Stretching zero-point energy of 3-bromo-2-methylpropene

Consider the 7 bonds to hydrogen of 3-bromo-2-methylpropene (SMILES C=C(C)CBr), with the dihedral Br–C–C–C(also bonded to H and H) near 115°, leaving out all other motion: 1 is C–H (1.096 Å, a = 1.95 Å⁻¹); 2 is C–H (1.098 Å, a = 1.96 Å⁻¹); 3 is C–H (1.094 Å, a = 1.92 Å⁻¹); 4 is C–H (1.094 Å, a = 1.92 Å⁻¹); 5 is C–H (1.103 Å, a = 1.94 Å⁻¹); 6 is C–H (1.099 Å, a = 1.93 Å⁻¹); 7 is C–H (1.104 Å, a = 1.95 Å⁻¹). With Δrᵢ a bond's extension and aᵢ its Morse parameter, let xᵢ = aᵢΔrᵢ ∈ ℝ, pᵢ = −i∂/∂xᵢ and yᵢ = 1 − exp(−xᵢ). Wilson's kinetic matrix and B3LYP/def2-SVP force constants, rounded and without couplings under 0.4%, give symmetric matrices g and f. In cm⁻¹, H = p·gp + y·fy, with

p·gp = 68.9(p₁² + p₇²) + 69.7p₂² + 66.8(p₃² + p₄²) + 68.2p₅² + 67.5p₆² − 3.6p₁p₂ − 4.7p₃p₄ − 3.3(p₅p₆ + p₆p₇) − 3.1p₅p₇,
y·fy = 36200(y₁² + y₆²) + 35100(y₂² + y₅²) + 38200y₃² + 38100y₄² + 34200y₇² + 450y₅y₇.

Bound its lowest eigenvalue E. All claims are about this model, not about experiment.

Bounds, including any figure marked "at least", are rounded outwards (lower ones down, upper ones up); within lower bounds, ε and d·η/2 are rounded up, and the bonds' energies down. The percentages below come from the printed numbers.

Uncoupled, each bond would be a Morse oscillator with energy √(gᵢᵢfᵢᵢ) − gᵢᵢ/4, in all 1562.072 + 1546.695 + 1580.723 + 1578.631 + 1530.147 + 1546.295 + 1517.825 = 10862.388. Since |2gᵢⱼpᵢpⱼ| ≤ ε(gᵢᵢpᵢ² + gⱼⱼpⱼ²) for ε = |gᵢⱼ|/√(gᵢᵢgⱼⱼ), and likewise for f, paying for the cross terms leaves the shares (0.974, 0.974, 0.964, 0.964, 0.952, 0.95, 0.952) of the gᵢᵢ and (1, 1, 1, 1, 0.993, 1, 0.993) of the fᵢᵢ. So E ≥ 1541.85 + 1526.68 + 1552.3 + 1550.25 + 1488.08 + 1507.55 + 1476.1 = 10642.81, and with one quantum in bond 7 the next level is at least 13496.64.

Completing a square with any vector field F(x) gives p·gp ≥ div F − F·g⁻¹F. Take F = N(y − η) for a matrix N with diagonal d, so that div F = Σdᵢ(1 − yᵢ), and put η = f⁻¹d/2. What remains is a quadratic form, and

E ≥ tr N − d·η/2 whenever f − Nᵀg⁻¹N ⪰ 0.

For N = diag(1558.7, 1543.5, 1569, 1567, 1515.3, 1525, 1503.3) that matrix has the pivots 914, 5.65, 1300, 4.40, 1390, 1190, 4.06, and E ≥ 10781.8 − 114.70. The choice N = √(gf) makes the matrix vanish. Its trace is half the sum of the harmonic frequencies 3026.0, 3099.6, 3107.4, 3136.1, 3155.8, 3186.7, 3248.5, which before their rounding is at least 10980.037. It has d = (1579.17, 1563.99, 1597.18, 1595.08, 1546.92, 1562.94, 1534.77) and η = (0.0218, 0.0223, 0.0209, 0.0209, 0.0219, 0.0216, 0.0223), whose unrounded values give d·η/2 ≤ 118.946.

From above, take the product of exp(−bᵢ(1 − mᵢ)xᵢ + bᵢyᵢ), with b = (22.92, 22.44, 23.91, 23.88, 22.69, 23.16, 22.28) and means ⟨y⟩ = m = (0.0218, 0.0223, 0.0209, 0.0209, 0.0219, 0.0216, 0.0223). Its energy is 5371.78 (kinetic) + 5371.89 (variances) + 118.94 (m·fm). Ritz's method multiplies it by polynomials in y. Each distance below is to the best opposite bound, 10861.103161 or 10861.103163, relative to the anharmonic correction 118.946.

method | bound | distance | time
N diagonal | ≥ 10667.10 | 163% | 30 ms
N on bonds that meet (17 entries) | ≥ 10861.091 | 0.010% | 30 ms
N full (49 entries) | ≥ 10861.091 | 0.010% | 8 ms
degree 0 (1 function) | ≤ 10862.7 | 1.3% | 40 ms
degree 2 (36 functions) | ≤ 10861.126 | 0.019% | 40 ms
degree 4 (330 functions) | ≤ 10861.103194 | 2.8×10⁻⁵% | 60 ms
degree 6 (1716 functions) | ≤ 10861.103163 | 1.7×10⁻⁶% | 90 ms

Temple's inequality, with the variance 0.001994 at degree 6 and the next level's bound 13496.64, gives E ≥ 10861.103161. That beats the full N. So 10861.103161 ≤ E ≤ 10861.103163 for 3-bromo-2-methylpropene, and the uncoupled value is too high by at least 1.2.

Forcing some entries of N to zero, and maximizing its trace again, shows what the 5 kinds of pair with the largest |NᵢⱼNⱼᵢ| are worth; the loss is the fall in the lower bound. Couplings are relative to the geometric mean of the diagonal, and the correlation of the y's is the Ritz state's.

pairs | bonds | in g | in f | correlation | loss
(3,4) | C–H, C–H | −0.035 | 0 | −0.017 | 55
(1,2) | C–H, C–H | −0.026 | 0 | −0.013 | 40
(5,6) | C–H, C–H | −0.024 | 0 | −0.012 | 37
(6,7) | C–H, C–H | −0.024 | 0 | −0.012 | 37
(5,7) | C–H, C–H | −0.023 | 0.006 | −0.015 | 24

For other masses, recalculate the full N, and the Ritz value at degree 6 with b and m adapted to the new g. A deuteron on bond 1 makes g₁₁ = 37.12 and 10448.789 ≤ E ≤ 10448.802. A deuteron on bond 2 makes g₂₂ = 37.6 and 10453.656 ≤ E ≤ 10453.669. A deuteron on bond 3 makes g₃₃ = 35.99 and 10443.618 ≤ E ≤ 10443.632. A deuteron on bond 4 makes g₄₄ = 35.99 and 10444.175 ≤ E ≤ 10444.188. A deuteron on bond 5 makes g₅₅ = 36.75 and 10457.185 ≤ E ≤ 10457.198. A deuteron on bond 6 makes g₆₆ = 36.37 and 10452.869 ≤ E ≤ 10452.883. A deuteron on bond 7 makes g₇₇ = 37.12 and 10460.391 ≤ E ≤ 10460.404. In this model deuterium therefore prefers bond 3 (C–H), by at least 0.54 cm⁻¹.

Gaps and ratios use the printed bounds unless stated. Intermediate decimals and uncertified values are each rounded from full precision. The final lower bound is from Temple's inequality.